Closing an energy window from both sides: 6 electrons in 6 orbitals of the molecule C=CN=O with its C1–C2–N–O dihedral at 30°

The molecule C₂H₃NO (SMILES C=CN=O, with its heavy atoms numbered from the left), turned about its C2–N bond so that the dihedral C1–C2–N–O is 30° (from 180°). Bond lengths in Å: C1–C2 1.33; C2–N 1.39; C1–H6 1.08. We keep 6 electrons in 6 localized RHF/cc-pVDZ orbitals, and freeze the other 24. Filled in the mean field: 1 = σ(C2–N), 2 = σ(C1–H6), 3 = π(C1–C2). Empty: 4 = π*(C1–C2), 5 = σ*(C1–H6), 6 = σ*(C2–N).

H = Σ h_pq E_pq + ½ Σ (pq|rs)(E_pq E_rs − δ_qr E_ps), where E_pq = a_p†a_q + b_p†b_q, and a and b annihilate up and down electrons. Our bounds are for this finite model, defined by these rounded integrals, with h_pq = h_qp, (pq|rs) = (qp|rs) = (rs|pq) and all others zero. Repulsion integrals under 6 were replaced by their mean field. All energies are in millihartree.
h11 = −2993, h22 = −2556, h33 = −2331, h44 = −2099, h55 = −1654, h66 = −1844, h12 = 58, h13 = 5, h14 = 6, h15 = −6, h16 = −108, h23 = 4, h25 = −207, h26 = 4, h34 = 18, h45 = −2, h46 = 1, h56 = 51
(11|11) = 811, (11|22) = 221, (11|33) = 395, (11|44) = 383, (11|55) = 226, (11|66) = 704, (22|22) = 706, (22|33) = 351, (22|44) = 409, (22|55) = 646, (22|66) = 238, (33|33) = 441, (33|44) = 453, (33|55) = 349, (33|66) = 405, (44|44) = 498, (44|55) = 406, (44|66) = 402, (55|55) = 646, (55|66) = 241, (66|66) = 676
(13|13) = 21, (14|14) = 16, (16|16) = 168, (23|23) = 14, (24|24) = 27, (25|25) = 154, (34|34) = 128, (35|35) = 10, (36|36) = 16, (45|45) = 19, (46|46) = 20
(11|12) = −7, (11|14) = −6, (11|15) = 29, (11|16) = −60, (11|25) = 36, (11|26) = −22, (11|34) = −106, (11|56) = −8, (22|12) = 9, (22|15) = −15, (22|16) = 31, (22|25) = 8, (22|26) = 33, (22|34) = 107, (22|56) = 14, (33|12) = −8, (33|16) = 59, (33|25) = 68, (33|34) = −17, (33|56) = 7, (44|12) = −6, (44|16) = 71, (44|25) = 91, (44|34) = 12, (44|56) = 12, (55|12) = 8, (55|15) = −15, (55|16) = 30, (55|26) = 28, (55|34) = 104, (55|56) = 14, (66|12) = −8, (66|14) = −6, (66|15) = 23, (66|16) = −23, (66|25) = 39, (66|26) = −20, (66|34) = −109
(12|16) = −7, (12|25) = −6, (13|14) = −16, (13|36) = 13, (13|46) = −17, (14|36) = −14, (14|46) = 16, (15|16) = −6, (15|34) = −7, (16|25) = 6, (16|34) = −33, (16|56) = 11, (23|24) = 19, (23|35) = 10, (23|45) = 14, (24|35) = 13, (24|45) = 20, (25|34) = 35, (25|56) = 12, (26|34) = 14, (34|56) = 6, (35|45) = 13, (36|46) = −16

We want a narrow window on the energy E of the lowest singlet. Is the lower bound or the trial state more at fault? The variational 2-RDM (two-electron reduced density matrix) lower bound, or bootstrap, is a semidefinite program. Its unknowns are the one- and two-body moments (expectation values), and it minimizes ⟨H⟩ under conditions that the true state meets. The moments that it finds, the minimizer, need not be those of any state. They can be taken real, and averaged over spin rotations. We start with the sum rules ⟨N⟩ = 6, ⟨E_pq N⟩ = 6⟨E_pq⟩ and ⟨S²⟩ = 0, and with ⟨O†O⟩ ≥ 0 for every O that removes two electrons (the P condition), adds two (Q) or moves one (G). At each step we try further conditions, going on to larger ones, up to a limit, if none gains much. We shortlist them by their results, and from that list keep the cheapest that gains at least nine tenths as much as the best. We then try some larger trial states, and take the smallest that would gain more than that condition did. As if full CI were out of reach, we allow at most 148 coefficients.

For orbital 1, say, α1 = a1†a1, β1 = b1†b1, α1′ = 1 − α1, n1 = E11, m1 = 2 − n1, S1 is its spin, and z1, s1 and d1 project on zero, single and double occupation. A configuration lists the number of electrons in each orbital. The upper bound comes from a cheap configuration-interaction (CI) trial state, here CI in the configurations 222000, 220200, 202020, 022002 and 211110, at −10053.395. Its main configurations, with their weights rounded down, are 222000 95.8%, 220200 2.8%, 202020 0.68%, 022002 0.49%, 211110 0.15%. We start from the minimizer's likeliest configuration, and add others, now and later, in order of their gains in perturbation theory. Numbers are computed in floating point unless they are called proved. Proved bounds are rounded outwards. Unproved energies and gains can be off by 1 in their last digit, as we round them so that they add up. Working uses the printed numbers, an expectation value given without working uses the unrounded moments, and a 0 may be a small number rounded.

Step 1. P, Q and G give −10061.970, which leaves a gap of 8.575. We show a few of the moments, rounded, in units of 10⁻⁴. We mostly pick ones that differ a lot from the trial state's, or that a test below depends on.
moment | meaning | trial state | minimizer
z2 | σ(C1–H6) empty | 68 | 92
m1m2 | holes in σ(C2–N) times holes in σ(C1–H6) | 0 | 120
m1n5 | holes in σ(C2–N) times electrons in σ*(C1–H6) | 0 | 118
m2n4 | holes in σ(C1–H6) times electrons in π*(C1–C2) | 15 | 138
m2n5 | holes in σ(C1–H6) times electrons in σ*(C1–H6) | 289 | 371
E32E54 | electrons from σ(C1–H6) to π(C1–C2) and from π*(C1–C2) to σ*(C1–H6) | −190 | −290
E61E43 | electrons from σ(C2–N) to σ*(C2–N) and from π(C1–C2) to π*(C1–C2) | 0 | 492
Against the trial state, the minimizer changes the terms of H that move no electrons by +11.08. Among the others, it saves most on moving two electrons from σ(C2–N) and π(C1–C2) to π*(C1–C2) and σ*(C2–N) (−4.26), then a pair from σ(C1–H6) to σ*(C1–H6) (−3.14), then a pair from σ(C2–N) to σ*(C2–N) (−2.88).
With K = n4 + n5 + n6 electrons excited, ⟨K(K − 1)⟩/⟨K⟩ would be 1 for double excitations alone. It is 1.00 in the trial state and 1.57 in the minimizer, whose excitations come in larger bunches.

Erdahl's T1 condition is ⟨O†O + OO†⟩ ≥ 0 for any sum O of products of three annihilators. The three-body terms cancel. T2 is like T1, but for products of a creator followed by two annihilators. The negative eigenvalues of the whole T1 matrix, over spin orbitals, add up to −941 in those units, with most weight on products of the orbitals 245 (18%), 136 (16%), 234 (8%) and 235 (6%). Those of T2 add up to −4755, led by 3†25 (5%), 4†16 (4%), 4†34 (4%) and 2†24 (3%).

To find the numbered tests, we scan thousands of simple inequalities at the minimizer, and pick a few that it breaks, favouring short ones with a large estimated gain.

(1) X = β4 + β5 − α2′ takes integer values, so X(X − 1) ≥ 0.
⟨½X(X − 1)⟩ = ⟨α2′ − α2′β4 − α2′β5 + β4β5⟩ = 95 − 37 − 92 + 22 = −12, which is impossible. The trial state gives 0.7.

(2) This tests the amplitude for moving two electrons from σ(C1–H6) and π*(C1–C2) to π(C1–C2) and σ*(C1–H6) with the T2 operators u = b2†a2a5, v = b2†a3a4 and w = b3†a2a4, writing (u,v) for ⟨u†v + vu†⟩.
(u,u) = ⟨α2β2′α5 + α2′β2α5′⟩ = ⟨α2′ − α2′β2′ − α2′α5 + β2′α5⟩ = 95 − 92 − 94 + 92 = 1
(v,v) = ⟨β2′α3α4 + β2α3′α4′⟩ = ⟨α3′ − β2′α3′ + β2′α4 − α3′α4⟩ = 341 − 34 + 37 − 340 = 4
(w,w) = ⟨α2β3′α4 + α2′β3α4′⟩ = ⟨α2′ − α2′β3′ − α2′α4 + β3′α4⟩ = 95 − 34 − 32 + 326 = 355
(u,v) = ⟨a2†a5†a4a3⟩ = 0
(u,w) = ⟨−a5†b3†b2a4⟩ = 71
(v,w) = ⟨−a3†b3†b2a2⟩ = −32
For O = 5u − 2v − w, (O,O) = 25(1) + 4(4) + 355 − 20(0) − 10(71) + 4(−32) = −442, which is impossible. The trial state gives 78.

Braces limit O to some orbitals. Three sets in braces give the orbitals for each of O's three factors. We can ask that a few orbitals have a positive reduced density matrix, with only the electron numbers and spins that the other orbitals can complete. Its higher moments are new unknowns, shared with any other condition on those orbitals.
A condition's cost is its number of Lagrange multipliers: one for an equation or inequality, and r(r + 1)/2 for each spin block with r rows, which makes 2034 for P, Q and G. Its least eigenvalue is that of its matrix at the current minimizer, in the moments' units, with a row for each distinct product of operators. Its gain is the rise in the bound when we add it and solve again. A density matrix has a row for each allowed state. Higher moments are chosen to make the least eigenvalue as large as possible, even where kept conditions share them.
To search for good orbitals for a type of condition, we estimate the gains of many choices, solve with up to three of the most promising, and list the best. Other candidates may just take the orbitals of a numbered test. In all we solve with 13 conditions, and list 7.
condition | cost | least eigenvalue | gain
(2) with any coefficients | 6 | −15 | 0.984
(1) for every choice of orbitals | 60 | – | 0.161
density matrix of {2,4,5} | 105 | −1.0 | 0.932
T1 on {2,3}{4,5}{2,3,5} | 115 | −26 | 1.393
T2 on {2,3}†{2,3}{4,5} | 172 | −26 | 1.205
density matrices of {2,3,4}, {2,3,5} and {2,4,5} | 315 | −1.7 | 1.073
T2 on {2,3,5} | 423 | −23 | 0.390
We keep T1 on {2,3}{4,5}{2,3,5}, and the gap falls to 7.182.

We can also lower the upper bound. The trial state has 6 coefficients, one for each spin-adapted configuration, and we try some with more.
trial state | coefficients | fall in energy
the same CI with 121101, 200220, 020202 and 202200 added | 11 | 3.091
CI with no singly occupied orbital (DOCI) | 20 | −0.270
CISD (up to two electrons moved from 222000) | 55 | 2.802
multireference CISD (up to two electrons moved from 222000, 220200 or 202020) | 112 | 4.188
We move to the same CI with 121101, 200220, 020202 and 202200 added, at −10056.486, and the gap falls to 4.091.

Step 2.
moment | meaning | trial state | minimizer
d6 | σ*(C2–N) doubly occupied | 52 | 65
m1m3 | holes in σ(C2–N) times holes in π(C1–C2) | 18 | 75
m2n6 | holes in σ(C1–H6) times electrons in σ*(C2–N) | 0 | 149
n5n6 | electrons in σ*(C1–H6) times electrons in σ*(C2–N) | 0 | 150
E62E43 | electrons from σ(C1–H6) to σ*(C2–N) and from π(C1–C2) to π*(C1–C2) | 0 | −837
⟨K(K − 1)⟩/⟨K⟩ is 1.50, against 1.04 in the trial state.

The negative eigenvalues of T1 add up to −682, led by 136 (12%), 146 (11%), 245 (9%) and 235 (9%). Those of T2 add up to −3503, led by 4†16 (3%), 6†46 (3%), 6†36 (3%) and 6†16 (3%).

(3) This tests the amplitude for moving two electrons from σ(C2–N) and π*(C1–C2) to π(C1–C2) and σ*(C2–N) with the T2 operators u = a3†a1a6, v = b4†a6b6 and w = b1†b3a6.
(u,u) = ⟨α1α3′α6 + α1′α3α6′⟩ = ⟨α1′ − α1′α3′ − α1′α6 + α3′α6⟩ = 67 − 18 − 67 + 19 = 1
(v,v) = ⟨β4′α6β6 + β4α6′β6′⟩ = ⟨β4 − β4α6 − β4β6 + α6β6⟩ = 341 − 22 − 17 + 65 = 367
(w,w) = ⟨β1′β3α6 + β1β3′α6′⟩ = ⟨β3′ − β1′β3′ + β1′α6 − β3′α6⟩ = 336 − 18 + 66 − 21 = 363
(u,v) = ⟨−a3†b6†b4a1⟩ = −54
(u,w) = ⟨a3†b3†b1a1⟩ = 28
(v,w) = ⟨−b1†b6†b4b3⟩ = −1
For O = 17u + 2v − w, (O,O) = 289(1) + 4(367) + 363 + 68(−54) − 34(28) − 4(−1) = −2500, which is impossible. The trial state gives 623.

(4) The spin of σ*(C1–H6) can couple to σ*(C2–N) only while that holds one electron, and S5·S6 is −¾ in a singlet and ¼ in a triplet. So S5·S6 ≤ ¼ s6.
⟨¼ s6 − S5·S6⟩ = ¼(5) − 4 = −2.75, which is impossible. The trial state gives 2.7. Mixing in 2.75/5.45 ≈ 50% of the trial state would repair it, so alone it can close at most that much of the gap.

Doublet or quartet limits O to that spin.
We solve with 14 conditions, and list 9.
condition | cost | least eigenvalue | gain
(4) alone | 1 | – | 0.009
(3) with any coefficients | 6 | −8.5 | 0.564
density matrix of {5,6} | 15 | −1.8 | 0.014
quartet T2 on {1,4,6} | 45 | −5.0 | 0.120
T2 on {1,3,4}†{6}{1,3,6} | 141 | −14 | 0.661
T2 on {2,3}†{2,3}{4,5} | 172 | −1.5 | 0.048
density matrices of {1,2,6}, {1,5,6}, {2,3,4} and {2,5,6} | 420 | −3.6 | 0.867
density matrix of {1,3,4,6} | 860 | −0.66 | 1.238
T1 on {1,2,3,4,6} | 875 | −21 | 1.835
The last addition has cut the gain of T2 on {2,3}†{2,3}{4,5} from 1.205 to 0.048. We keep T1 on {1,2,3,4,6}, and the gap falls to 2.256.

trial state | coefficients | fall in energy
the same CI with 211101, 002022, 022011 and 221100 added | 16 | 0.626
multireference CISD (up to two electrons moved from 222000 or 220200) | 85 | 0.903
CI with at most two singly occupied orbitals | 110 | −2.995
multireference CISD (up to two electrons moved from 222000, 220200 or 202020) | 112 | 1.097
The condition gained more, so the trial state stays.

Step 3. The unit is now 10⁻⁵.
moment | meaning | trial state | minimizer
d5 | σ*(C1–H6) doubly occupied | 719 | 756
m1m2 | holes in σ(C2–N) times holes in σ(C1–H6) | 0 | 1095
m2n6 | holes in σ(C1–H6) times electrons in σ*(C2–N) | 0 | 1108
E65 | an electron from σ*(C1–H6) to σ*(C2–N) | 0 | −288
E62E43 | electrons from σ(C1–H6) to σ*(C2–N) and from π(C1–C2) to π*(C1–C2) | 0 | −3633
Against the trial state, the minimizer changes the terms of H that move no electrons by +3.75. Among the others, it saves most on moving two electrons from σ(C1–H6) and π(C1–C2) to π*(C1–C2) and σ*(C2–N) (−1.02), then a pair from σ(C2–N) to σ*(C2–N) (−0.84), then two electrons from σ(C2–N) and π(C1–C2) to π*(C1–C2) and σ*(C1–H6) (−0.62).
⟨K(K − 1)⟩/⟨K⟩ is 1.32, against 1.04 in the trial state.

The negative eigenvalues of T1 add up to −3041, led by 136 (13%), 245 (13%), 235 (13%) and 146 (11%). Those of T2 add up to −13624, led by 5†45 (5%), 4†25 (4%), 5†25 (4%) and 4†16 (4%).

(5) This tests the amplitude for moving an electron from σ*(C1–H6) to σ*(C2–N) with the T2 operators u = b5†a4a5, v = b5†a4a6 and w = b6†a4a5.
(u,u) = ⟨α4α5β5′ + α4′α5′β5⟩ = ⟨β5 + α4α5 − α4β5 − α5β5⟩ = 866 + 81 − 174 − 756 = 17
(v,v) = ⟨α4β5′α6 + α4′β5α6′⟩ = ⟨β5 − α4β5 + α4α6 − β5α6⟩ = 866 − 174 + 72 − 255 = 509
(w,w) = ⟨α4α5β6′ + α4′α5′β6⟩ = ⟨β6 + α4α5 − α4β6 − α5β6⟩ = 647 + 81 − 129 − 255 = 344
(u,v) = ⟨a6†a5α4 − a6†a5β5⟩ = 64 − (−76) = 140
(u,w) = ⟨b6†b5 − b6†b5α4 − b6†b5α5⟩ = −144 − 29 − (−76) = −97
(v,w) = ⟨−a6†b6†b5a5⟩ = 8
For O = 5u − v + w, (O,O) = 25(17) + 509 + 344 − 10(140) + 10(−97) − 2(8) = −1108, which is impossible. The trial state gives 1435.

T2′ extends T2 by letting each of its two squares add its own single annihilators, on any of the same orbitals, to O.
We solve with 21 conditions, and list 9. From a long list like this one we also drop some at random, but never the best of all.
condition | cost | least eigenvalue | gain
T2 on {1,2} | 39 | 46 | 0.000
quartet T2 on {2,3,4,5} | 300 | −27 | 0.069
density matrices of {1,2,6}, {1,5,6}, {2,5,6} and {4,5,6} | 420 | −21 | 0.193
T2 on {4,5,6} | 423 | −104 | 0.033
density matrix of {1,3,4,6} | 860 | −0.41 | 0.049
T1 on {1,4,5}{2,3,5}{2,4,6} | 1099 | −86 | 0.380
all of T1 | 2695 | −120 | 0.692
quartet T2 on {1,3,4,5,6}†{1,3,4,5,6}{2,3,4,5,6} | 2850 | −149 | 0.496
T2′ on {1,2,5,6} | 2928 | −274 | 0.236
We keep all of T1, and the gap falls to 1.564.

trial state | coefficients | fall in energy
the same CI with 211101 and 002022 added | 14 | 0.399
CI with a fixed number of electrons in each group of orbitals (2 in {1,6}, 2 in {2,5}, 2 in {3,4}) | 37 | 0.141
multireference CISD (up to two electrons moved from 222000, 220200 or 202020) | 112 | 1.097
CISDT (up to three electrons moved from 222000) | 120 | −0.203
We move to multireference CISD (up to two electrons moved from 222000, 220200 or 202020), at −10057.583, and the gap falls to 0.467.

Step 4. The unit is now 10⁻⁴.
moment | meaning | trial state | minimizer
m1m2 | holes in σ(C2–N) times holes in σ(C1–H6) | 2 | 88
m2n6 | holes in σ(C1–H6) times electrons in σ*(C2–N) | 4 | 92
n5n6 | electrons in σ*(C1–H6) times electrons in σ*(C2–N) | 3 | 86
E61² | a pair from σ(C2–N) to σ*(C2–N) | −1456 | −1474
E52E43 | electrons from σ(C1–H6) to σ*(C1–H6) and from π(C1–C2) to π*(C1–C2) | −558 | −597
⟨K(K − 1)⟩/⟨K⟩ is 1.27, against 1.04 in the trial state.

The whole T1 matrix has hardly any negative part. The negative eigenvalues of T2 add up to −216, led by 5†25 (13%), 6†16 (9%), 4†34 (7%) and 1†16 (6%).

We solve with 7 conditions, and list 4.
condition | cost | least eigenvalue | gain
T2 on {2,5,6} | 423 | −5.1 | 0.005
density matrix of {1,2,5,6} | 860 | −0.94 | 0.129
density matrices of {1,2,5,6} and {2,4,5,6} | 1720 | −0.94 | 0.156
quartet T2 on {1,3,4,5,6}†{1,3,4,5,6}{2,3,4,5,6} | 2850 | −1.4 | 0.035
We keep the density matrices of {1,2,5,6} and {2,4,5,6}, and the gap falls to 0.311.

trial state | coefficients | fall in energy
the same CI with 011112, 021102 and 000222 added | 116 | 0.044
the same CI with 011112, 021102, 000222, 002202, 111111, 102201, 010212 and 111102 added | 126 | 0.054
The condition gained more, so the trial state stays.

We stop here, as the conditions' gains have become small next to their total so far.

These four additions cost 5405. Leaving out each addition in turn would lose 0.000, 0.000, 0.212 and 0.156. So T1 on {1,2,3,4,6}, for one, could now be dropped. For comparison, with the last trial state, P, Q and G would leave 0.467 with all of T1 at a cost of 2695, or 0.093 with all of T2′ at a cost of 30201.

For the conditions that we kept, the Lagrange multipliers write H as a constant plus terms with nonnegative expectation values (a sum-of-squares certificate, too long to print). Rounding them and the trial state, checking in exact arithmetic and rounding the result outwards proves −10057.895 ≤ E ≤ −10057.582.
Evaluating the certificate in the trial state shows where the remaining gap is, rounded so as to add up: 0.020 in P, 0.018 in Q, 0.201 in G, 0.045 in all of T1 and 0.027 in the density matrices of {1,2,5,6} and {2,4,5,6}. The other conditions have under 0.001 each. Full CI, which is affordable here, gives −10057.640, so 0.057 of the gap is the trial state's own error.